Cutting planes from counting electrons and coupling spins: 8 electrons in 7 orbitals of the molecule C=C=NO with its C1–C2 bond stretched to 3.10 Å

The molecule C₂H₃NO (SMILES C=C=NO, with its heavy atoms numbered from the left), with its C1–C2 bond stretched from 1.29 to 3.10 Å. Its heavy atoms lie in the xy plane. Bond lengths in Å: C2–N 1.22; O–H7 0.97. We keep 8 electrons in 7 localized RHF/cc-pVDZ orbitals, and freeze the other 22. Filled in the mean field: 1 = σ(O–H7), 2 = p(C2) + sp(N), 3 = sp(C2), 4 = πz(C2–N). Empty: 5 = π*(C2–N), 6 = πz*(C2–N), 7 = σ*(O–H7).

H = Σ h_pq E_pq + ½ Σ (pq|rs)(E_pq E_rs − δ_qr E_ps), where E_pq = a_p†a_q + b_p†b_q, and a and b annihilate up and down electrons. Our bounds are for this finite model, defined by these rounded integrals, with h_pq = h_qp, (pq|rs) = (qp|rs) = (rs|pq) and all others zero. Repulsion integrals under 3 were replaced by their mean field. All energies are in millihartree.
h11 = −3398, h22 = −3474, h33 = −2907, h44 = −3332, h55 = −2893, h66 = −2948, h77 = −2118, h12 = −63, h13 = −10, h15 = −3, h17 = −245, h23 = 36, h25 = 99, h27 = 12, h35 = 31, h37 = −6, h46 = 197, h57 = −7
(11|11) = 877, (11|22) = 300, (11|33) = 171, (11|44) = 264, (11|55) = 223, (11|66) = 251, (11|77) = 707, (22|22) = 647, (22|33) = 318, (22|44) = 514, (22|55) = 443, (22|66) = 476, (22|77) = 272, (33|33) = 636, (33|44) = 382, (33|55) = 518, (33|66) = 470, (33|77) = 162, (44|44) = 545, (44|55) = 449, (44|66) = 512, (44|77) = 241, (55|55) = 561, (55|66) = 490, (55|77) = 207, (66|66) = 537, (66|77) = 229, (77|77) = 664
(17|17) = 173, (23|23) = 8, (24|24) = 30, (25|25) = 94, (26|26) = 28, (34|34) = 25, (35|35) = 80, (36|36) = 65, (45|45) = 13, (46|46) = 147, (56|56) = 22
(11|12) = −17, (11|13) = 3, (11|15) = 3, (11|17) = 103, (11|25) = −35, (11|27) = 6, (11|35) = −9, (11|37) = 3, (11|46) = −57, (11|57) = −3, (22|12) = 7, (22|13) = 3, (22|17) = 25, (22|25) = −107, (22|27) = −6, (22|35) = −12, (22|46) = −116, (33|17) = 17, (33|25) = 84, (33|27) = −5, (33|35) = 13, (33|46) = 117, (33|57) = −5, (44|12) = 5, (44|17) = 29, (44|25) = −33, (44|27) = −4, (44|35) = −5, (44|46) = −64, (55|12) = 3, (55|17) = 26, (55|23) = −8, (55|25) = 53, (55|27) = −5, (55|35) = −11, (55|46) = 50, (55|57) = −5, (66|12) = 4, (66|17) = 30, (66|23) = −4, (66|27) = −5, (66|35) = −4, (66|57) = −3, (77|12) = −14, (77|17) = 15, (77|25) = −30, (77|27) = 9, (77|35) = −8, (77|46) = −47, (77|57) = −4
(12|46) = −3, (17|27) = −7, (17|35) = −3, (17|46) = −7, (23|25) = −8, (23|35) = 23, (23|46) = −5, (24|26) = −19, (24|34) = −4, (24|36) = −4, (24|56) = 14, (25|35) = −12, (25|46) = 88, (25|57) = −3, (26|34) = −6, (26|36) = −13, (26|45) = 11, (34|36) = 38, (35|46) = 4, (36|56) = −4, (45|56) = 9, (46|57) = −3

How far can a lower bound on the energy E of the lowest singlet be raised by linear inequalities that can be derived by hand, with no new matrix conditions? The variational 2-RDM (two-electron reduced density matrix) lower bound, or bootstrap, is a semidefinite program. Its unknowns are the one- and two-body moments (expectation values), and it minimizes ⟨H⟩ under conditions that the true state meets. The moments that it finds, the minimizer, need not be those of any state. They can be taken real, and averaged over spin rotations and the changes of orbitals' signs that leave H unchanged. We start with the sum rules ⟨N⟩ = 8, ⟨E_pq N⟩ = 8⟨E_pq⟩ and ⟨S²⟩ = 0, and with ⟨O†O⟩ ≥ 0 for every O that removes two electrons (the P condition), adds two (Q) or moves one (G). At each step we try several further conditions, and keep the cheapest that gains at least three quarters as much as the best.

For orbital 1, say, α1 = a1†a1, β1 = b1†b1, α1′ = 1 − α1, n1 = E11, m1 = 2 − n1, S1 is its spin, and z1, s1 and d1 project on zero, single and double occupation. A configuration lists the number of electrons in each orbital. The upper bound comes from a truncated configuration-interaction (CI) trial state, here multireference CISD (up to two electrons moved from 2222000, 2220020 or 2121110), at −15924.819. Its main configurations, with their weights rounded down, are 2222000 93.3%, 2220020 1.9%, 2121110 1.7%, 2202200 0.79%, 0222002 0.62%, 2022200 0.54%. We build several such states with the help of full CI, which is affordable here, and pick one with a small error. Full CI also guides the search, by showing how much is left to gain. Numbers are computed in floating point unless they are called proved. Proved bounds are rounded outwards. Unproved energies and gains can be off by 1 in their last digit, as we round them so that they add up. Working uses the printed numbers, an expectation value given without working uses the unrounded moments, and a 0 may be a small number rounded.

Step 1. P, Q and G give −15930.079, which leaves a gap of 5.260. We show a few of the moments, rounded, in units of 10⁻⁴. We mostly pick ones that differ a lot from the trial state's, or that a test below depends on.
moment | meaning | trial state | minimizer
m2m3 | holes in orbital 2 times holes in sp(C2) | 10 | 209
m2n7 | holes in orbital 2 times electrons in σ*(O–H7) | 4 | 95
m3n7 | holes in sp(C2) times electrons in σ*(O–H7) | 0 | 287
n6n7 | electrons in πz*(C2–N) times electrons in σ*(O–H7) | 8 | 268
S2·S7 | spin correlation of orbital 2 and σ*(O–H7) | 0 | 17
S3·S6 | spin correlation of sp(C2) and πz*(C2–N) | 0 | 23
E52² | a pair from orbital 2 to π*(C2–N) | −1461 | −1818
Against the trial state, the minimizer changes the terms of H that move no electrons by +7.15. Among the others, it saves most on moving a pair from orbital 2 to π*(C2–N) (−3.35), then a pair from πz(C2–N) to πz*(C2–N) (−2.83), then a pair from sp(C2) to πz*(C2–N) (−2.29).
With K = n5 + n6 + n7 electrons excited, ⟨K(K − 1)⟩/⟨K⟩ would be 1 for double excitations alone. It is 1.05 in the trial state and 1.91 in the minimizer, whose excitations come in larger bunches.

To find the numbered tests, we scan thousands of simple inequalities at the minimizer, and pick a few that it breaks, favouring short ones with a large estimated gain. For contrast, we sometimes add one that it meets.

(1) X = α1′ + β2′ − α7 takes integer values, so X(X − 1) ≥ 0.
⟨½X(X − 1)⟩ = ⟨α7 + α1′β2′ − α1′α7 − β2′α7⟩ = 76 + 5 − 70 − 29 = −18, which is impossible. The trial state gives 0.6.

(2) The spin of πz*(C2–N) can couple to sp(C2) only while that holds one electron, and S3·S6 is −¾ in a singlet and ¼ in a triplet. So S3·S6 ≤ ¼ s3.
⟨¼ s3 − S3·S6⟩ = ¼(14) − 23 = −19.5, which is impossible. The trial state gives 1.6.

(3) An orbital that is empty or doubly occupied acts as a spin ½ (Anderson's pseudospin), which adding a pair flips. W = ¼[(n2 − 1)(n3 − 1) + (E23² + E32²)] is a product of the pseudospins of orbital 2 and sp(C2). It is ¼ or −¾ if neither is singly occupied, and otherwise 0. So W ≤ ¼(1 − s2).
⟨¼(1 − s2) − W⟩ = ⟨¼ m3 + ½ z2 − ¼ m2m3 − ½ E32²⟩ = ¼(325) + ½(107) − ¼(209) − ½(229) = −32, which is impossible. The trial state gives 14.9. Mixing in 32/46.9 ≈ 68% of the trial state would repair it, so alone it can close at most that much of the gap.

A triangle inequality says that the probabilities of an occupation pattern on three spin orbitals and of its opposite have a nonnegative sum.
A condition's cost is its number of Lagrange multipliers: one for an equation or inequality, and r(r + 1)/2 for each spin block with r rows, which makes 3724 for P, Q and G. Its gain is the rise in the bound when we add it and solve again.
condition | cost | gain
(1) alone | 1 | 0.229
(2) alone | 1 | 0.107
(3) alone | 1 | 0.195
(1), (2) and (3) | 3 | 0.509
(2) for every choice of orbitals | 42 | 0.180
(3) for every choice of orbitals | 42 | 0.195
(1) for every choice of orbitals | 105 | 0.572
all triangle inequalities | 728 | 0.686
We keep (1) for every choice of orbitals, and the gap falls to 4.688.

Step 2. The unit is now 10⁻⁵.
moment | meaning | trial state | minimizer
d6 | πz*(C2–N) doubly occupied | 2415 | 3067
z3 | sp(C2) empty | 1176 | 1534
m1m3 | holes in σ(O–H7) times holes in sp(C2) | 1 | 2131
m3n7 | holes in sp(C2) times electrons in σ*(O–H7) | 2 | 2339
E52² | a pair from orbital 2 to π*(C2–N) | −14614 | −17738
⟨K(K − 1)⟩/⟨K⟩ is 1.91, against 1.05 in the trial state.

(4) Let F be the part of H on σ(O–H7) and sp(C2), with the mean field of electrons outside (2 in orbital 2, 2 in orbital 4), which makes h11 = −2270, h33 = −1540 and h13 = −4.
Diagonalizing it for each number of electrons and spin that can occur there, and rounding down to eighths, shows that F is at least: (0, 0) 0, (1, ½) −2270.125, (2, 0) −3663.125, (2, 1) −3639, (3, ½) −4861.125, (4, 0) −5423.
With X = n1 + n3 − 4 and T = S1 + S3, it follows that F ≥ L = −5424 − 404 X + 238 X² − 268 T². This is a subsystem constraint.
As plain numbers, the minimizer has ⟨F⟩ = −5370.583, ⟨X⟩ = −0.04626, ⟨X²⟩ = 0.13331 and ⟨T²⟩ = 0.00125, so ⟨F − L⟩ = −5370.583 + 5424 + 404(−0.04626) − 238(0.13331) + 268(0.00125) ≈ 3.335, so it holds. The trial state gives 9.13.

(5) X = α1′ + α3′ + α4′ − β3′ − α7 takes integer values, so X(X − 1) ≥ 0.
⟨½X(X − 1)⟩ = ⟨β3′ + α7 + α1′α3′ − α1′β3′ + α1′α4′ − α1′α7 − α3′β3′ + α3′α4′ − β3′α4′ − α3′α7 + β3′α7 − α4′α7⟩ = 1598 + 756 + 531 − 535 + 280 − 710 − 1534 + 401 − 524 − 589 + 581 − 343 = −88, which is impossible. The trial state gives 39. So alone it can close at most 88/127 ≈ 69% of the gap.

(6) The spin of orbital 2 can couple to πz*(C2–N) only while that holds one electron. So S2·S6 ≤ ¼ s6.
⟨¼ s6 − S2·S6⟩ = ¼(1274) − 482 = −163.5, which is impossible. The trial state gives 186. So alone it can close at most 163.5/349.5 ≈ 47% of the gap.

(7) W = 2 S4·S6 + S5·S6 vanishes unless πz*(C2–N) has an unpaired electron. If only orbital 4 has one too, W ≥ −3/2, and if only 5 has, W ≥ −¾. If both have, W is ¾ in the quartet and −¾ ± ½√3 in the doublets. So, rounding down, W ≥ −(13/8) s6.
⟨(13/8) s6 + 2 S4·S6 + S5·S6⟩ = (13/8)(1274) + 2(−1162) + (−470) ≈ −724, which is impossible. The trial state gives 33.

condition | cost | gain
(5) alone | 1 | 0.043
(6) alone | 1 | 0.050
(7) alone | 1 | 0.144
(3) alone | 1 | 0.108
(5), (6) and (7) | 3 | 0.147
(6) for every choice of orbitals | 42 | 0.106
(7) for every choice of orbitals | 210 | 0.155
all triangle inequalities | 728 | 0.114
The last addition has cut the gain of all triangle inequalities from 0.686 to 0.114. We keep (7) alone, and the gap falls to 4.544.

Step 3. The unit is now 10⁻⁴.
moment | meaning | trial state | minimizer
z3 | sp(C2) empty | 118 | 153
m1m3 | holes in σ(O–H7) times holes in sp(C2) | 0 | 231
m3n7 | holes in sp(C2) times electrons in σ*(O–H7) | 0 | 255
n5n7 | electrons in π*(C2–N) times electrons in σ*(O–H7) | 2 | 229
E52² | a pair from orbital 2 to π*(C2–N) | −1461 | −1803
⟨K(K − 1)⟩/⟨K⟩ is 1.86, against 1.05 in the trial state.

(8) X = α1′ + β1′ + α5 − α7 − β7 takes integer values, so X(X − 1) ≥ 0.
⟨½X(X − 1)⟩ = ⟨α7 + β7 + α1′β1′ + α1′α5 + β1′α5 − α1′α7 − β1′α7 − α1′β7 − β1′β7 − α5α7 − α5β7 + α7β7⟩ = 76 + 76 + 69 + 49 + 50 − 71 − 70 − 70 − 71 − 58 − 57 + 70 = −7, which is impossible. The trial state gives 1.4. So alone it can close at most 7/8.4 ≈ 83% of the gap.

(9) The spin of sp(C2) can't pair fully with orbital 2 and πz(C2–N) at once. They have spin j ≤ 1, and its product with a spin ½ is at least −(j + 1)/2. So S3·(S2 + S4) ≥ −s3.
⟨s3 + S2·S3 + S3·S4⟩ = 11 + (−8) + (−12) = −9, which is impossible. The trial state gives 3.6. So alone it can close at most 9/12.6 ≈ 71% of the gap.

condition | cost | gain
(8) alone | 1 | 0.022
(9) alone | 1 | 0.014
(3) alone | 1 | 0.117
(8) for every choice of orbitals | 105 | 0.023
(9) for every choice of orbitals | 105 | 0.014
all triangle inequalities | 728 | 0.072
We keep (3) alone, and the gap falls to 4.427.

In one more step we solve with 4 conditions, but the one that we would keep narrows the gap by under 1%. We stop without it.

Erdahl's T1 condition is ⟨O†O + OO†⟩ ≥ 0 for any sum O of products of three annihilators. The three-body terms cancel. T2 is like T1, but for products of a creator followed by two annihilators. T2′ extends T2 by letting each of its two squares add its own single annihilators, on any of the same orbitals, to O.
These three additions cost 107, and close 16% of the gap. Leaving out each addition in turn would lose 0.572, 0.153 and 0.117. For comparison, P, Q and G would leave 2.546 with all of T1 at a cost of 6958, or 0.773 with all of T2′ at a cost of 74781. On top of all of T2′, our inequalities would add next to nothing.

For the conditions that we kept, the Lagrange multipliers write H as a constant plus terms with nonnegative expectation values (a sum-of-squares certificate, too long to print). Rounding them and the trial state, checking in exact arithmetic and rounding the result outwards proves −15929.247 ≤ E ≤ −15924.819.
Evaluating the certificate in the trial state shows where the remaining gap is, rounded so as to add up: 0.248 in P, 1.375 in Q, 2.515 in G, 0.124 in (1) for every choice of orbitals, 0.012 in (7) and 0.153 in (3). Full CI gives −15925.460, so 0.641 of the gap is the trial state's own error.